Bosons at fillings 1, 3 and 6 of the lowest Landau level, with softened Coulomb repulsion

Spinless bosons on the infinite plane are confined to the lowest Landau level, with ν particles per flux quantum. Lengths are in magnetic lengths. The Coulomb law is softened over a length 1. The pair potential is v(r) = 1/√(r² + 1), with transform v̂(k) = 2π exp(−k)/k. We bound ε, the least interaction energy per particle less the uniform mean field, in this projected model.

Bounds are rounded outwards: lower ones and their terms down, and upper ones (the trial states' energies) up. Gaps and percentages come from the printed numbers.

The guiding centres Rⱼ have a structure factor s = ⟨|Σⱼ exp(ik·Rⱼ)|²⟩/N ≥ 0, averaged over angles and without the mean density's peak. Write x = k² and [f] = ∫s f exp(−x/2) dx. A particle has on average aₘ = 2ν − 2(−1)ᵐ + [Lₘ] ≥ 0 partners of relative angular momentum m, with Laguerre's Lₘ(x). The statistics make aₘ = 0 for odd m. With U = v̂/(4π), ε = ε₀ + [U]/2, where ε₀ = −½∫U exp(−x/2) dx = −0.3279, rounded down. Since s ≥ 0, any W ≤ U has [W] ≤ [U]. A certificate is a W whose moment the constraints bound from below. Interval arithmetic proves each inequality for all x > 0.

ν = 1.
W = −0.00428L₁ + 0.00134L₃ + 0.00088L₄ + 0.00034L₅ = −0.00172 − 0.00496x + 0.0127x²/2 − 0.00826x³/6 + 0.00258x⁴/24 − 0.00034x⁵/120 ≤ U

x | 0.5 | 1 | 2 | 4 | 6.5 | 10 | 14
U | 0.3487 | 0.1839 | 0.0860 | 0.0338 | 0.0153 | 0.0067 | 0.0032
W | −0.0028 | −0.0016 | 0.0044 | 0.0166 | 0.0153 | −0.0013 | 0.0018

So [W] = 0.00696 + 0.00344ν + 0.00088a₄, and ε ≥ −0.3279 + 0.0052 = −0.3227.

ν = 3.
W = −0.0037L₁ + 0.001L₃ + 0.0006L₄ + 0.0002L₅ = −0.0019 − 0.0027x + 0.0086x²/2 − 0.0054x³/6 + 0.0016x⁴/24 − 0.0002x⁵/120 ≤ U

x | 0.5 | 1 | 2 | 4 | 6.9 | 10 | 15.8
U | 0.3487 | 0.1839 | 0.0860 | 0.0338 | 0.0138 | 0.0067 | 0.0024
W | −0.0023 | −0.0011 | 0.0037 | 0.0139 | 0.0136 | 0.0011 | −0.0074

So [W] = 0.0062 + 0.0038ν + 0.0006a₄, and ε ≥ −0.3279 + 0.0088 = −0.3191.

ν = 6.
W = −0.0026L₁ + 0.0007L₃ = −0.0019 + 0.0005x + 0.0021x²/2 − 0.0007x³/6 ≤ U

x | 0.5 | 1 | 2 | 4 | 7.4 | 10 | 15 | 48.2
U | 0.3487 | 0.1839 | 0.0860 | 0.0338 | 0.0121 | 0.0067 | 0.0027 | 0.0001
W | −0.0014 | −0.0005 | 0.0024 | 0.0094 | 0.0120 | −0.0086 | −0.1519 | −10.60

So [W] = 0.0038 + 0.0038ν, and ε ≥ −0.3279 + 0.0133 = −0.3146.

From above, a condensate with one vortex in each cell of area 2π has ε = νΣU(G²) exp(−G²/2), over nonzero reciprocal vectors. The triangular lattice's first shells, of six each, have G² = 4π/√3 times 1, 3 and 4, where U = 0.01256, 0.001009 and 0.0004246. The table sums all shells, unrounded.

State | ν = 1 | ν = 3 | ν = 6
triangular vortex lattice | 0.003 | 0.007 | 0.013
square vortex lattice | 0.003 | 0.009 | 0.018

Optimized lower bounds follow, first from the pair constraints up to a given m, and last with one group of them left out.

Constraints | ν = 1 | ν = 3 | ν = 6 | Time
s ≥ 0 alone | −0.328 | −0.328 | −0.328 | –
m ≤ 1 | −0.328 | −0.328 | −0.328 | 0.02 s
m ≤ 3 | −0.325 | −0.321 | −0.315 | 0.04 s
m ≤ 5 | −0.323 | −0.319 | −0.313 | 0.04 s
m ≤ 7 | −0.323 | −0.319 | −0.313 | 0.08 s
m ≤ 11 | −0.323 | −0.319 | −0.313 | 0.07 s
m ≤ 15 | −0.323 | −0.319 | −0.313 | 0.09 s
m ≤ 19 | −0.323 | −0.319 | −0.313 | 0.1 s
m ≤ 19 without the statistics' zeros | −0.328 | −0.328 | −0.328 | –
m ≤ 19 without aₘ ≥ 0 | −0.324 | −0.320 | −0.314 | –

With gaps relative to |ε₀|:
At ν = 1, −0.3227 ≤ ε ≤ 0.003 (99.3%).
At ν = 3, −0.319 ≤ ε ≤ 0.007 (99.4%).
At ν = 6, −0.313 ≤ ε ≤ 0.013 (99.4%).

The first amplitudes at the relaxations' optima are uncertified, and 0 means under 0.0005. They're left out for ν = 1.

m | 0 | 2 | 4 | 6
pseudopotential Vₘ | 0.546 | 0.310 | 0.234 | 0.196
ν = 3: aₘ with pair constraints | 5.35 | 19.71 | 0 | 20.59
in the best trial state | 6.96 | 18.39 | 0 | 25.71
ν = 6: aₘ with pair constraints | 12.30 | 38.12 | 0 | 46.07
in the best trial state | 13.92 | 36.79 | 0 | 51.43